He⁺ in a hard sphere with a field gradient

In atomic units and without spin, H = ½p² − 2/r − 0.2(2z² − x² − y²) in the continuum ball r < 3, with ψ = 0 at its wall. Enclose E, the lowest level with L_z = 0 and even parity in z. Levels are counted within that sector.

Bounds are rounded outwards (lower ones and floors down, upper ones up). Gaps come from the printed numbers.

Split off U = −0.2(2z² − x² − y²), which is at least −3.6 in the ball. The rest separates, and local energies bound its first levels:
level | orbital | at least | with U = −3.6
1 | 1s | −1.998 | −5.598
2 | 2s | 0.050 | −3.550
3 | 3d | 0.721 | −2.879
4 | 3s | 2.526 | −1.074
5 | 5g | 2.750 | −0.850
6 | 4d | 3.208 | −0.392
7 | 7i | 5.237 | 1.637

Try f = (3 − r)Y(0, 0), where Y(ℓ, m) are normalized spherical harmonics with Condon–Shortley signs.
  (2z² − x² − y²)Y(0, 0) = r²[(2√5/5)Y(2, 0)], and ⟨r²⟩ = 18/7.
With ⟨½p²⟩ = 5/9 and ⟨1/r⟩ = 5/6, E ≤ 5/9 − 5/3 ≤ −1.111, and the variance is 1.667. Temple's bound E ≥ ⟨H⟩ − variance/(ρ − ⟨H⟩) needs a floor ρ under level 2 but above ⟨H⟩, and −3.550 is too low.

To raise it, replace U by sU − 3.6(1 − s), so that every level rises with s. A floor ρ for one level then stays valid at larger s. There, each negative root of (H − ρ)v = μ(H − ρ)²v in a basis gives a floor ρ + 1/μ for one of the levels below (Lehmann). With 56 polynomials, and each s chosen beforehand from their Ritz values:
s | floor used | new floors, from level 1 | seconds, given the matrices
0.55 | 1.637 for level 7 | −3.622, −1.769, −1.008, 0.701, 0.850, 1.575 | 0.004
0.75 | 1.575 for level 6 | −2.907, −1.211, −0.283, 1.262, 1.486 | 0.004
0.8 | 1.486 for level 5 | −2.728, −1.077, −0.101, 1.402 | 0.003
1 | 1.402 for level 4 | −2.015, −0.555, 0.627 | 0.004
With ρ = −0.555 as the floor for level 2, the single function f gives E ≥ −1.1111 − 1.667/0.5561 ≥ −4.2. Three orthogonal functions, each normalized, do better:
function | row of H | row of H² | coefficient
(3 − r)Y(0, 0) | −1.111, −0.555, 0 | 2.901, −0.079, −0.699 | 10
r²(3 − r)Y(2, 0) | −0.555, 0.476, 0.776 | −0.079, 3.125, 8.471 | 5
r²(3 − r)(r − 21/10)Y(2, 0) | 0, 0.776, 3.668 | −0.699, 8.471, 35.531 | −1
That mixture has ⟨H⟩ ≈ −158.792/126 ≈ −1.260, ⟨H²⟩ ≈ 325.126/126 ≈ 2.580 and variance 0.992, so −2.7 ≤ E ≤ −1.2.

Lehmann's lower bound is Temple's for the best mixture. Here it and Ritz's upper bound use polynomials in r, x, y and z that vanish at the wall, and Δ ≈ 1.46 is the distance to level 2.
degree | functions | Lehmann from −0.555 | Ritz | gap/Δ | seconds, given the matrices
1 | 1 | −4.2 | −1.1 | 2.1 | 0.004
2 | 2 | −3.4 | −1.5 | 1.3 | 0.004
3 | 4 | −2.84 | −1.90 | 0.64 | 0.003
4 | 6 | −2.30 | −1.99 | 0.21 | 0.004
5 | 9 | −2.056 | −2.012 | 0.030 | 0.004
7 | 16 | −2.01478 | −2.01455 | 1.6e-4 | 0.005
9 | 25 | −2.01456756 | −2.01456690 | 4.5e-7 | 0.005
The first floor, −3.550, is below E itself.

The best function has ⟨2z² − x² − y²⟩ ≈ 0.213 (f has 0), and its largest weights are 0.9915 on Y(0, 0), 0.0083 on Y(2, 0), 1.7e-4 on Y(4, 0) and 2.1e-6 on Y(6, 0) (uncertified).

Scaling the applied field:
factor | steps in s | level 2's floor before | after | lower | upper
0.1 | 1 | −0.310 | 0.044 | −1.99725 | −1.99724
0.3 | 1 | −1.030 | −0.008 | −1.99839 | −1.99838
0.7 | 2 | −2.470 | −0.268 | −2.00479 | −2.00478
1 | 4 | −3.550 | −0.555 | −2.01457 | −2.01456
1.3 | 5 | −4.630 | −0.891 | −2.03179 | −2.03178